Bosons at fillings 2/3, 3/2 and 10 of the lowest Landau level, above a metal gate and a contact force

Spinless bosons on the infinite plane are confined to the lowest Landau level, with ν particles per flux quantum. Lengths are in magnetic lengths. A metal plane at distance 0.5 gives each charge an opposite image. The pair potential is v(r) = 5 × (1/r − 1/√(r² + 1)), with transform v̂(k) = 5 × 2π(1 − exp(−k))/k. A contact force adds the pseudopotential V₀ = 1. We bound ε, the least interaction energy per particle less the uniform mean field, in this projected model.

Bounds are rounded outwards: lower ones and their terms down, and upper ones (the trial states' energies) up. Gaps and percentages come from the printed numbers.

The guiding centres Rⱼ have a structure factor s = ⟨|Σⱼ exp(ik·Rⱼ)|²⟩/N ≥ 0, averaged over angles and without the mean density's peak. Write x = k² and [f] = ∫s f exp(−x/2) dx. A particle has on average aₘ = 2ν − 2(−1)ᵐ + [Lₘ] ≥ 0 partners of relative angular momentum m, with Laguerre's Lₘ(x). The statistics make aₘ = 0 for odd m. With U = 1 + v̂/(4π), ε = ε₀ + [U]/2, where ε₀ = −½∫U exp(−x/2) dx = −2.495, rounded down. Since s ≥ 0, any W ≤ U has [W] ≤ [U]. A certificate is a W whose moment the constraints bound from below. Interval arithmetic proves each inequality for all x > 0.

ν = 2/3.
W = 2.23L₀ + 0.06L₁ = 2.29 − 0.06x ≤ U

x | 0.5 | 1 | 2 | 4 | 6 | 10 | 15
U | 2.792 | 2.580 | 2.338 | 2.081 | 1.933 | 1.757 | 1.632
W | 2.260 | 2.230 | 2.170 | 2.050 | 1.930 | 1.690 | 1.390

So [W] = 4.34 − 4.58ν + 2.23a₀, and ε ≥ −2.495 + 0.643 = −1.852.

ν = 3/2.
W = −0.34L₁ + 0.05L₃ = −0.29 + 0.19x + 0.15x²/2 − 0.05x³/6 ≤ U

x | 0.5 | 1 | 2 | 4 | 7.4 | 10 | 15
U | 2.792 | 2.580 | 2.338 | 2.081 | 1.858 | 1.757 | 1.632
W | −0.177 | −0.033 | 0.323 | 1.137 | 1.846 | 0.777 | −8.690

So [W] = 0.58 + 0.58ν, and ε ≥ −2.495 + 0.725 = −1.770.

ν = 10. Use the same certificate.

So [W] = 0.58 + 0.58ν, and ε ≥ −2.495 + 3.190 = 0.695.

From above, a condensate with one vortex in each cell of area 2π has ε = νΣU(G²) exp(−G²/2), over nonzero reciprocal vectors. The triangular lattice's first shells, of six each, have G² = 4π/√3 times 1, 3 and 4, where U = 1.865, 1.531 and 1.462. The table sums all shells, unrounded.

State | ν = 2/3 | ν = 3/2 | ν = 10
triangular vortex lattice | 0.20 | 0.45 | 2.98
square vortex lattice | 0.23 | 0.52 | 3.44

Optimized lower bounds follow, first from the pair constraints up to a given m, and last with one group of them left out.

Constraints | ν = 2/3 | ν = 3/2 | ν = 10 | Time
s ≥ 0 alone | −2.50 | −2.50 | −2.50 | –
m ≤ 1 | −1.85 | −2.50 | −2.50 | 0.04 s
m ≤ 3 | −1.85 | −1.77 | 0.71 | 0.04 s
m ≤ 5 | −1.85 | −1.69 | 0.82 | 0.04 s
m ≤ 7 | −1.85 | −1.69 | 0.82 | 0.05 s
m ≤ 11 | −1.85 | −1.68 | 0.84 | 0.06 s
m ≤ 15 | −1.85 | −1.67 | 0.85 | 0.1 s
m ≤ 19 | −1.85 | −1.67 | 0.85 | 0.1 s
m ≤ 19 without the statistics' zeros | −1.85 | −2.50 | −2.50 | –
m ≤ 19 without aₘ ≥ 0 | −2.00 | −1.75 | 0.78 | –

With gaps relative to |ε₀|:
At ν = 2/3, −1.85 ≤ ε ≤ 0.20 (82%).
At ν = 3/2, −1.67 ≤ ε ≤ 0.45 (85%).
At ν = 10, 0.85 ≤ ε ≤ 2.98 (85%).

The first amplitudes at the relaxations' optima are uncertified, and 0 means under 0.0005.

m | 0 | 2 | 4 | 6
pseudopotential Vₘ | 2.70 | 0.113 | 0.0404 | 0.0218
ν = 2/3: aₘ with pair constraints | 0 | 4.84 | 1.55 | 0
in the best trial state | 1.55 | 4.09 | 0 | 5.71
ν = 3/2: aₘ with pair constraints | 1.87 | 10.47 | 0 | 8.32
in the best trial state | 3.48 | 9.20 | 0 | 12.86
ν = 10: aₘ with pair constraints | 21.58 | 62.65 | 0 | 80.25
in the best trial state | 23.19 | 61.31 | 0 | 85.71